Energy bounds for the spin-3/2 Heisenberg chain with bonds from the substitution A → ABAB, B → A

An infinite chain has spins Sₙ of length 3/2 (ħ = 1). A bond of type A adds Sₙ·Sₙ₊₁ to H, and one of type B adds −Sₙ·Sₙ₊₁. The letters are those of the infinite word that A → ABAB, B → A generates. Bound the ground-state energy per site, e.

Bounds are rounded outwards (lower ones down, upper ones up). Gaps come from the printed bounds.

The word begins ABABAABABAABABABABAABABA. The letter counts transform by [[2, 1], [2, 0]], with leading eigenvalue 1 + √3, so A and B have frequencies √3/3 and (3 − √3)/3. Counting longer words in the substituted ones gives theirs likewise. Share each term equally among the windows of three spins that hold it. H is the sum of the windows' operators, so e is at least the mean of their lowest levels.

bonds | frequency | operator | lowest level
AA | (−3 + 2√3)/3 | 0.5 S₁·S₂ + 0.5 S₂·S₃ | −3
AB | (3 − √3)/3 | 0.5 S₁·S₂ − 0.5 S₂·S₃ | −2.7156
BA | (3 − √3)/3 | −0.5 S₁·S₂ + 0.5 S₂·S₃ | −2.7156

So e ≥ −2.7596.

On four spins equal shares give −2.7510. Shares may depend on the word, if they still add up along the chain. These optimized and rounded ones do better:

bonds | frequency | operator | lowest level
AAB | (−3 + 2√3)/3 | 0.5 S₁·S₂ + 0.5 S₂·S₃ − 0.5 S₃·S₄ | −4.0183
ABA | (3 − √3)/3 | 0 | 0
BAA | (−3 + 2√3)/3 | −0.5 S₁·S₂ + 0.5 S₂·S₃ + 0.5 S₃·S₄ | −4.0183
BAB | 2 − √3 | −0.5 S₁·S₂ + S₂·S₃ − 0.5 S₃·S₄ | −5.4312

So e ≥ −2.6986.

From above, cut the chain into blocks in symmetrized ground states, so that cut bonds average to zero. For example, open blocks have ground energies −3.750 for A, −2.250 for B, −8.037 for AAB, −8.821 for ABA and −7.606 for BAB. Optimized cuts give e ≤ −1.642 for blocks of up to 2 spins, −2.108 for 4, −2.271 for 6 and −2.365 for 8. With up to six, the main blocks are ABAA (48% of the spins), ABABA (34%) and AABAB (17%). After 7 substitutions A and B become blocks of 1552 and 568 spins that tile the chain with the frequencies of A and B. On them, matrix-product states of bond dimension 16 have energies of at most −4028.436 and −1472.604, so the mean energy over the mean length gives e ≤ −2.595.

In the optimized lower bounds below, each window may pass to the next any operator on their common spins, which can beat the shares printed above. A gap is the distance to −2.595, as a fraction of |e| ≈ 2.595.

spins | words | equal shares | gap | optimized | gap | time
3 | 3 | −2.7596 | 6.3% | −2.7596 | 6.3% | 0.2 s
4 | 4 | −2.7510 | 6.0% | −2.694 | 3.8% | 0.8 s
5 | 5 | −2.684 | 3.4% | −2.647 | 2.0% | 2 s

Hence −2.647 ≤ e ≤ −2.595. The lower bound comes from the optimized windows of five spins in this table, by a separate certificate that is not printed.